Rotating before bounding: eight Pauli strings on four qubits

Each site has a spin ½ with Pauli matrices X, Y, Z, and a string is a product of these. Enclose the lowest eigenvalue E₀ of
  (a) H = 3X₃ − 2Y₃ + 3X₄ − 3Z₁Z₂ + 2Y₁Y₂ − 3X₁Z₄ + X₃X₄ − 2X₃Z₄
  (b) H = X₃ + Y₃ − 2X₄ − 2Z₁Z₂ + 2Y₁Y₂ − X₁Z₄ + 2X₃X₄ + 2X₃Z₄
  (c) H = X₃ + 4Y₃ + 3X₄ + 2Z₁Z₂ − 3Y₁Y₂ − 3X₁Z₄ + X₃X₄ − 4X₃Z₄

Bounds, including intermediate ones, are rounded outwards (lower ones down, upper ones up). Percentages come from the rounded numbers as printed.

(a) A sum Σ aP of mutually anticommuting strings squares to Σ a², so it is at least −√(Σ a²). Splitting the terms into such groups,
  −3Z₁Z₂ − 3X₁Z₄ ≥ −√(9 + 9) = −3√2
  3X₃ − 2Y₃ ≥ −√(9 + 4) = −√13
  3X₄ − 2X₃Z₄ ≥ −√(9 + 4) = −√13
  2Y₁Y₂ + X₃X₄ ≥ −3 (term by term)
and E₀ ≥ −3 − 3√2 − 2√13 ≥ −14.4538.

A unitary U = exp(iθG/2) keeps the spectrum but changes this bound, so G and θ can be chosen to improve it. A string P that anticommutes with G becomes U†PU = cP + i·sPG, where c = cos θ and s = sin θ. G = X₁Y₄ with c = 0.6, s = −0.8 sends
  3X₄ → 1.8X₄ + 2.4X₁Z₄, −3Z₁Z₂ → −1.8Z₁Z₂ − 2.4Y₁Z₂Y₄, 2Y₁Y₂ → 1.2Y₁Y₂ − 1.6Z₁Y₂Y₄, −3X₁Z₄ → −1.8X₁Z₄ + 2.4X₄, X₃X₄ → 0.6X₃X₄ + 0.8X₁X₃Z₄, −2X₃Z₄ → −1.2X₃Z₄ + 1.6X₁X₃X₄
and gives H′ = 3X₃ − 2Y₃ + 4.2X₄ + 0.6X₁Z₄ − 1.8Z₁Z₂ − 2.4Y₁Z₂Y₄ + 1.2Y₁Y₂ − 1.6Z₁Y₂Y₄ + 0.6X₃X₄ + 0.8X₁X₃Z₄ − 1.2X₃Z₄ + 1.6X₁X₃X₄.

Grouping again,
  −1.8Z₁Z₂ + 1.6X₁X₃X₄ + 0.8X₁X₃Z₄ ≥ −2.538
  1.2Y₁Y₂ − 1.6Z₁Y₂Y₄ ≥ −2
  3X₃ − 2Y₃ ≥ −3.606
  4.2X₄ − 1.2X₃Z₄ − 2.4Y₁Z₂Y₄ ≥ −4.984
  0.6X₃X₄ + 0.6X₁Z₄ ≥ −0.849
so E₀ ≥ −13.977.

For an upper bound, use the original H and take these blocks side by side (unnormalized, with Z = 1 on ↑):
  3|↑↑↑⟩ − 7|↑↑↓⟩ + 2|↑↓↓⟩ + 2|↓↑↓⟩ + 3|↓↓↑⟩ − 7|↓↓↓⟩ on sites 1, 2 and 4, with ⟨X₄⟩ = −21/31, ⟨Z₄⟩ = −22/31, ⟨X₁Z₄⟩ = 14/31, ⟨Y₁Y₂⟩ = −27/31, ⟨Z₁Z₂⟩ = 27/31
  2|↑⟩ + (−2 + i)|↓⟩ on site 3, with ⟨X₃⟩ = −8/9, ⟨Y₃⟩ = 4/9
A term's mean is the product of its parts' means in the blocks. This gives ⟨H⟩ = 3·(−8/9) − 2·(4/9) + 3·(−21/31) − 3·(27/31) + 2·(−27/31) − 3·(14/31) + (−8/9)·(−21/31) − 2·(−8/9)·(−22/31) = −1112/93 ≤ −11.9569.

Hence −13.977 ≤ E₀ ≤ −11.9569, a gap of 17% of the trial energy's depth below the spectrum's mean (at 0). Numerically (uncertified) E₀ ≈ −12.1267, so the lower bound has 92% of the slack.

(b) Grouping the terms,
  Y₃ + 2X₃X₄ + 2X₃Z₄ ≥ −√(1 + 4 + 4) = −3
  −2X₄ − X₁Z₄ ≥ −√(4 + 1) = −√5
  −2Z₁Z₂ + 2Y₁Y₂ + X₃ ≥ −5 (term by term)
and E₀ ≥ −8 − √5 ≥ −10.2361.

G = X₃Y₄ with c = 0.6, s = −0.8 sends
  Y₃ → 0.6Y₃ − 0.8Z₃Y₄, −2X₄ → −1.2X₄ − 1.6X₃Z₄, −X₁Z₄ → −0.6X₁Z₄ + 0.8X₁X₃X₄, 2X₃X₄ → 1.2X₃X₄ + 1.6Z₄, 2X₃Z₄ → 1.2X₃Z₄ − 1.6X₄
and gives H′ = X₃ + 0.6Y₃ − 0.8Z₃Y₄ − 2.8X₄ − 0.4X₃Z₄ − 2Z₁Z₂ + 2Y₁Y₂ − 0.6X₁Z₄ + 0.8X₁X₃X₄ + 1.2X₃X₄ + 1.6Z₄.

Grouping again,
  −2Z₁Z₂ ≥ −2
  2Y₁Y₂ + 0.8X₁X₃X₄ − 0.6X₁Z₄ ≥ −2.237
  X₃ ≥ −1
  0.6Y₃ + 1.2X₃X₄ − 0.4X₃Z₄ ≥ −1.4
  −2.8X₄ + 1.6Z₄ − 0.8Z₃Y₄ ≥ −3.323
so E₀ ≥ −9.96.

For an upper bound, use the original H and take these blocks side by side:
  |↑↑⟩ + |↓↓⟩ on sites 1 and 2, with ⟨X₁⟩ = 0, ⟨Y₁Y₂⟩ = −1, ⟨Z₁Z₂⟩ = 1
  5|↑↑⟩ + 3|↑↓⟩ + (−5 − i)|↓↑⟩ + (−3 − i)|↓↓⟩ on sites 3 and 4, with ⟨X₃⟩ = −34/35, ⟨Y₃⟩ = −8/35, ⟨X₄⟩ = 31/35, ⟨Z₄⟩ = 16/35, ⟨X₃X₄⟩ = −6/7, ⟨X₃Z₄⟩ = −16/35
This gives ⟨H⟩ = −34/35 − 8/35 − 2·(31/35) − 2 + 2·(−1) + 2·(−6/7) + 2·(−16/35) = −48/5 = −9.6.

Hence −9.96 ≤ E₀ ≤ −9.6, a gap of 3.8% of the trial energy's depth below the spectrum's mean (at 0). Numerically E₀ ≈ −9.6885, so the lower bound has 75% of the slack.

(c) Grouping the terms,
  4Y₃ + X₃X₄ − 4X₃Z₄ ≥ −√(16 + 1 + 16) = −√33
  3X₄ − 3X₁Z₄ ≥ −√(9 + 9) = −3√2
  2Z₁Z₂ − 3Y₁Y₂ + X₃ ≥ −6 (term by term)
and E₀ ≥ −6 − 3√2 − √33 ≥ −15.9873.

G = Z₁Y₂Z₄ with c = 0.6, s = 0.8 sends
  3X₄ → 1.8X₄ + 2.4Z₁Y₂Y₄, 2Z₁Z₂ → 1.2Z₁Z₂ + 1.6X₂Z₄, −3Y₁Y₂ → −1.8Y₁Y₂ + 2.4X₁Z₄, −3X₁Z₄ → −1.8X₁Z₄ − 2.4Y₁Y₂, X₃X₄ → 0.6X₃X₄ + 0.8Z₁Y₂X₃Y₄
and gives H′ = X₃ + 4Y₃ + 1.8X₄ + 2.4Z₁Y₂Y₄ + 1.2Z₁Z₂ + 1.6X₂Z₄ − 4.2Y₁Y₂ + 0.6X₁Z₄ + 0.6X₃X₄ + 0.8Z₁Y₂X₃Y₄ − 4X₃Z₄.

Grouping again,
  1.2Z₁Z₂ + 0.6X₁Z₄ ≥ −1.342
  −4.2Y₁Y₂ + 2.4Z₁Y₂Y₄ ≥ −4.838
  X₃ ≥ −1
  4Y₃ + 0.6X₃X₄ − 4X₃Z₄ + 0.8Z₁Y₂X₃Y₄ ≥ −5.745
  1.8X₄ + 1.6X₂Z₄ ≥ −2.409
so E₀ ≥ −15.334.

For an upper bound, use the original H and start from the state with Z₁Z₂ = Y₃ = X₄ = −1, Y₁Y₂ = 1. Apply U in turn for
  G = Z₃Z₄, c₁ = 15/17, s₁ = −8/17
  G = Z₁Y₂Z₄, c₂ = 12/13, s₂ = 5/13
Only products of the fixed strings have nonzero means in the starting state, so ⟨X₃⟩ = ⟨X₃X₄⟩ = 0, ⟨Y₃⟩ = −c₁ = −15/17, ⟨X₄⟩ = −c₁c₂ = −180/221, ⟨Z₁Z₂⟩ = −c₂ = −12/13, ⟨Y₁Y₂⟩ = c₂ = 12/13, ⟨X₁Z₄⟩ = s₂ = 5/13, ⟨X₃Z₄⟩ = −s₁ = 8/17. This gives ⟨H⟩ = 4·(−15/17) + 3·(−180/221) + 2·(−12/13) − 3·(12/13) − 3·(5/13) − 4·(8/17) = −3011/221 ≤ −13.6244.

Hence −15.334 ≤ E₀ ≤ −13.6244, a gap of 13% of the trial energy's depth below the spectrum's mean (at 0). Numerically E₀ ≈ −13.7149, so the lower bound has 95% of the slack.